One electron on the bare nuclei of C₂H₇NO (SMILES CC(N)O)

The 11 nuclei of C₂H₇NO are fixed by this idealized Z-matrix, in bohr and degrees:
C1
C2 C1 2.85
N3 C2 2.7 C1 111
O4 C2 2.65 C1 110 N3 115
H5 C1 2.05 C2 110 N3 −175
H6 C1 2.05 C2 112 N3 60
H7 C1 2.05 C2 111 N3 −60
H8 C2 2.05 C1 110 H5 60
H9 N3 1.95 C2 109 C1 −65
H10 N3 1.95 C2 108 C1 −175
H11 O4 1.85 C2 103 C1 −80
One nonrelativistic electron in ℝ³ has H = −½Δ − Σ Zᵢ/rᵢ in atomic units. We enclose the deepest levels of this ion, C₂H₇NO³³⁺.

Bounds are rounded outwards (lower ones down, upper ones up). Percentages come from the printed numbers.

Near a nucleus Z, the other 10 attract by Φ + U₁ + U₂ + …, where the multipole Uₗ has the angular mean square (Mₗrˡ)²/(2l+1), so M₁ is the field. Its 1s level should be near e = −Z²/2 − Φ. Distances are shown rounded, but all sums use them unrounded.
C1: Φ = 6/2.85 + 7/4.57 + 8/4.51 + 3×1/2.05 + 1/4.04 + 1/5.03 + 1/6.25 + 1/5.01 ≈ 7.680, so e ≈ −25.680. The fields, 0.74 from C2, 0.39 from O4, 0.33 from N3, 0.24 from H5 and 6 more, combine to M₁ = 1.25; M₂ = 0.265 and M₃ = 0.200.
C2: Φ = 6/2.85 + 7/2.7 + 8/2.65 + 1/4.04 + 1/4.09 + 1/4.06 + 1/2.05 + 1/3.81 + 1/3.79 + 1/3.56 ≈ 9.750, so e ≈ −27.750. The fields, 1.1 from O4, 0.96 from N3, 0.74 from C1, 0.24 from H8 and 6 more, combine to M₁ = 0.937; M₂ = 0.262 and M₃ = 0.337.
N3: Φ = 6/4.57 + 6/2.7 + 8/4.23 + 1/6.34 + 1/5.12 + 1/5.09 + 1/3.96 + 2×1/1.95 + 1/4.09 ≈ 7.499, so e ≈ −31.999. The fields, 0.82 from C2, 0.45 from O4, 0.29 from C1, 0.26 from H9 and 6 more, combine to M₁ = 1.40; M₂ = 0.354 and M₃ = 0.193.
O4: Φ = 6/4.51 + 6/2.65 + 7/4.23 + 1/4.998 + 1/6.30 + 1/4.96 + 1/3.84 + 1/5.95 + 1/4.68 + 1/1.85 ≈ 6.995, so e ≈ −38.995. The fields, 0.85 from C2, 0.39 from N3, 0.30 from C1, 0.29 from H11 and 6 more, combine to M₁ = 1.60; M₂ = 0.361 and M₃ = 0.169.

Cutting space into disjoint balls and their exterior, with Neumann conditions, lowers every level. For a nucleus alone in a ball of radius d, the slopes of hydrogen's regular s and p solutions at Zd give floors, in units of Z²: O (d = 1) has its first two levels above −0.501×64 and −0.159×64; N (d = 0.8) has its first two levels above −0.503×49 and −0.181×49; C (d = 0.9) has its first two levels above −0.504×36 and −0.183×36; H (d = 0.6) has no level under −2.557. In C2's ball the others attract by at most Σ Z/(distance − 0.9) ≈ 6/1.95 + 7/1.8 + 8/1.75 + 1/3.14 + 1/3.19 + 1/3.16 + 1/1.15 + 1/2.91 + 1/2.89 + 1/2.66, which rounds up to 14.5. The exterior's potential is harmonic, so it is lowest on some ball's surface. For each ball, here are that attraction, the floors under its first two levels, and the floor under the potential on its surface.
ball | others | first | second | surface
C1 | 10.8 | −29.0 | −17.4 | −17.5
C2 | 14.5 | −32.7 | −21.1 | −21.2
N3 | 10.1 | −34.8 | −19.0 | −18.9
O4 | 10.3 | −42.4 | −20.5 | −18.3
H11 (the worst H) | 13.1 | −15.7 | – | −14.8
So at most 4 levels lie under ρ = −21.2, set by C2's surface, and the ground energy is at least −42.4, against −578 for the united atom.

With that count, Temple's lower bound lies about σ²/(−21.2 − e) under the energy of a trial function with variance σ². A plain 1s has σ² ≈ M₁²/Z² + 9M₂²/2Z⁴ + 45M₃²/Z⁶. The factor 1 + Σ Uₗ(1/(lZ²) + r/((l+1)Z)), over l ≤ L, cancels those multipoles and gains about 9M₁²/4Z⁴ + 15M₂²/2Z⁶ + 525M₃²/8Z⁸.
C1: σ² ≈ 1.25²/36 + 0.265²/288 + 0.200²/1037 ≈ 0.044, and with every remainder bounded it is at most 0.044, costing 0.044/4.48 = 0.0098. Polarizing gains 0.0027 + 1.1×10⁻⁵ + 1.6×10⁻⁶, and leaves σ² ≤ 0.00055, 0.00014, 8.2×10⁻⁵ for L = 1, 2, 3.
C2: σ² ≈ 0.937²/36 + 0.262²/288 + 0.337²/1037 ≈ 0.025, and with every remainder bounded it is at most 0.026, costing 0.026/6.55 = 0.0040. Polarizing gains 0.0015 + 1.1×10⁻⁵ + 4.4×10⁻⁶, and leaves σ² ≤ 0.00038, 0.00017, 3.5×10⁻⁵ for L = 1, 2, 3.
N3: σ² ≈ 1.40²/49 + 0.354²/534 + 0.193²/2614 ≈ 0.040, and with every remainder bounded it is at most 0.041, costing 0.041/10.8 = 0.0038. Polarizing gains 0.0018 + 8.0×10⁻⁶ + 4.2×10⁻⁷, and leaves σ² ≤ 0.00038, 5.1×10⁻⁵, 3.2×10⁻⁵ for L = 1, 2, 3.
O4: σ² ≈ 1.60²/64 + 0.361²/910 + 0.169²/5825 ≈ 0.040, and with every remainder bounded it is at most 0.041, costing 0.041/17.8 = 0.0023. Polarizing gains 0.0014 + 3.7×10⁻⁶ + 1.1×10⁻⁷, and leaves σ² ≤ 0.00022, 2.3×10⁻⁵, 1.6×10⁻⁵ for L = 1, 2, 3.

Lehmann's method treats the 4 functions together: if (H−λ)(H−ρ) is negative on the span of m of them, m levels lie between λ and ρ. Terms between sites are bounded by Cauchy–Schwarz. This and Ritz's upper bounds take 0.5 s of interval arithmetic. The table has each level's enclosure without polarization, its widths before rounding as L grows, and the best enclosure.
level | near | L=0 | widths at L=1, 2, 3 | best | width/Φ
1 | O4 | [−38.9971, −38.9947] | 1×10⁻⁵, 1×10⁻⁶, 8×10⁻⁷ | [−38.9961819, −38.9961810] | 1×10⁻⁵%
2 | N3 | [−32.0024, −31.9985] | 3×10⁻⁵, 4×10⁻⁶, 3×10⁻⁶ | [−32.000433, −32.000429] | 5×10⁻⁵%
3 | C2 | [−27.7543, −27.7504] | 6×10⁻⁵, 3×10⁻⁵, 5×10⁻⁶ | [−27.751969, −27.751962] | 7×10⁻⁵%
4 | C1 | [−25.6898, −25.6799] | 0.0001, 3×10⁻⁵, 2×10⁻⁵ | [−25.68271, −25.68268] | 0.0004%

The C levels spread over at least 2.06, from C2 up to C1. To more digits C1's e is in [−25.6799718, −25.6799717], so level 4 lies between 0.00270 and 0.00274 below it. The balls' −42.4 was 8.7% too low.